The Neumann gap of a polyomino of 21 squares

· · · A · · · ·
· · · B · · · ·
· C · D · · · ·
· E F G · · · ·
· · H I J K L M
N O P · · · Q ·
R · S · · T U ·

With ∂ψ/∂n = 0 on the boundary of these 21 unit squares, the continuum −∇² has λ₁ = 0. Bound λ₂. Where does the comparison with a graph lose?

Bounds are rounded outwards (lower ones down, upper ones up). Widths come from the printed bounds.

Let m be the mean of ψ on a square. Over adjacent pairs, Σ(m − m′)² ≤ ∫|∇ψ|², and the variance within the squares is at most ∫|∇ψ|²/π². Adding the variances between and within them gives 1/λ₂ ≤ 1/a + 1/π², where a is the gap of the squares' graph Laplacian.

Dropping FH leaves a tree. Join every pair of squares by its path. By Cauchy–Schwarz, 21/a is at most the largest total length of the paths through one link.

link | smaller side | sizes | each side's summed distances to it | total length
IJ | JKLMQTU | 7, 14 | 18, 37 | 7×14 + 14×18 + 7×37 = 609
JK | KLMQTU | 6, 15 | 12, 51 | 6×15 + 15×12 + 6×51 = 576
GI | ABCDEFG | 7, 14 | 12, 43 | 7×14 + 14×12 + 7×43 = 567
HI | HNOPRS | 6, 15 | 12, 44 | 6×15 + 15×12 + 6×44 = 534
KL | LMQTU | 5, 16 | 7, 66 | 5×16 + 16×7 + 5×66 = 522
HP | NOPRS | 5, 16 | 7, 59 | 5×16 + 16×7 + 5×59 = 487
LQ | QTU | 3, 18 | 3, 83 | 3×18 + 18×3 + 3×83 = 357
OP | NOR | 3, 18 | 3, 76 | 3×18 + 18×3 + 3×76 = 336
DG | ABD | 3, 18 | 3, 63 | 3×18 + 18×3 + 3×63 = 297
FG | CEF | 3, 18 | 3, 63 | 3×18 + 18×3 + 3×63 = 297
QU | TU | 2, 19 | 1, 101 | 2×19 + 19×1 + 2×101 = 259
NO | NR | 2, 19 | 1, 94 | 2×19 + 19×1 + 2×94 = 245
BD | AB | 2, 19 | 1, 81 | 2×19 + 19×1 + 2×81 = 219
EF | CE | 2, 19 | 1, 81 | 2×19 + 19×1 + 2×81 = 219
TU | T | 1, 20 | 0, 120 | 20 + 120 = 140
NR | R | 1, 20 | 0, 113 | 20 + 113 = 133
AB | A | 1, 20 | 0, 100 | 20 + 100 = 120
CE | C | 1, 20 | 0, 100 | 20 + 100 = 120
LM | M | 1, 20 | 0, 88 | 20 + 88 = 108
PS | S | 1, 20 | 0, 81 | 20 + 81 = 101

So a ≥ 1/29 and λ₂ ≥ 0.0343. The full Laplacian has the diagonal (1, 2, 1, 2, 2, 3, 3, 3, 3, 2, 2, 3, 1, 2, 2, 3, 2, 1, 1, 1, 2). With 0.0572 taken off it, the pivots are 0.943, 0.882, 0.943, 0.809, 0.882, 1.81, 1.15, 2.13, 1.05, 0.988, 0.931, 1.87, 0.408, 1.94, 1.43, −0.269, 3.68, 0.335, 1.46, 0.943, 2.3×10⁻⁵. Only P's is negative, so a > 0.0572 and λ₂ ≥ 0.0568. From above, try a bilinear ψ with these corner values:

  ·   ·   ·  −9  −9   ·   ·   ·   ·
  ·   ·   ·  −9  −9   ·   ·   ·   ·
  ·  −8  −8  −8  −8   ·   ·   ·   ·
  ·  −8  −8  −6  −6   ·   ·   ·   ·
  ·  −8  −7  −6  −2   8  15  19  20
−12 −12  −9  −7   0   7  17  19  20
−13 −12 −10 −10   ·  24  23  22   ·
−13 −13 −10 −10   ·  24  24  23   ·

Summed from A to U, ∫|∇ψ|² = (0 + 6 + 0 + 24 + 4 + 16 + 64 + 28 + 192 + 444 + 444 + 64 + 6 + 4 + 40 + 34 + 132 + 4 + 0 + 4 + 12)/6 = 761/3, ∫ψ² = (2916 + 2604 + 2304 + 1776 + 2164 + 1648 + 928 + 1906 + 600 + 600 + 5190 + 11056 + 13692 + 5404 + 4180 + 2932 + 14826 + 5854 + 3600 + 20308 + 19050)/36 = 61769/18 and ∫ψ = 5/4. Without its mean, ψ gives λ₂ ≤ 0.0740. On triangles of diameter h, Crouzeix–Raviart elements with Liu's correction, and conforming linear ones, give these lower and upper bounds:

h | edges | lower | upper | width/upper | time
1 | 147 | 0.0615 | 0.0738 | 17% | 9 ms
1/2 | 546 | 0.0649 | 0.0699 | 7.2% | 20 ms
1/4 | 2100 | 0.0663 | 0.0683 | 2.9% | 40 ms
1/8 | 8232 | 0.06689 | 0.06768 | 1.2% | 0.5 s (also bounding λ₃ to λ₆)

Test each step on an accurate normalized trial state, of energy 0.06728 (uncertified). Its Σ(m − m′)² is 0.0584, which is 87% of that energy. Its means carry 99.5% of the norm, and their Rayleigh quotient on the graph is 0.0587, against a ≈ 0.0572. The largest jumps in m are 0.13 at JK, 0.12 at IJ, 0.099 at KL and 0.064 at HI.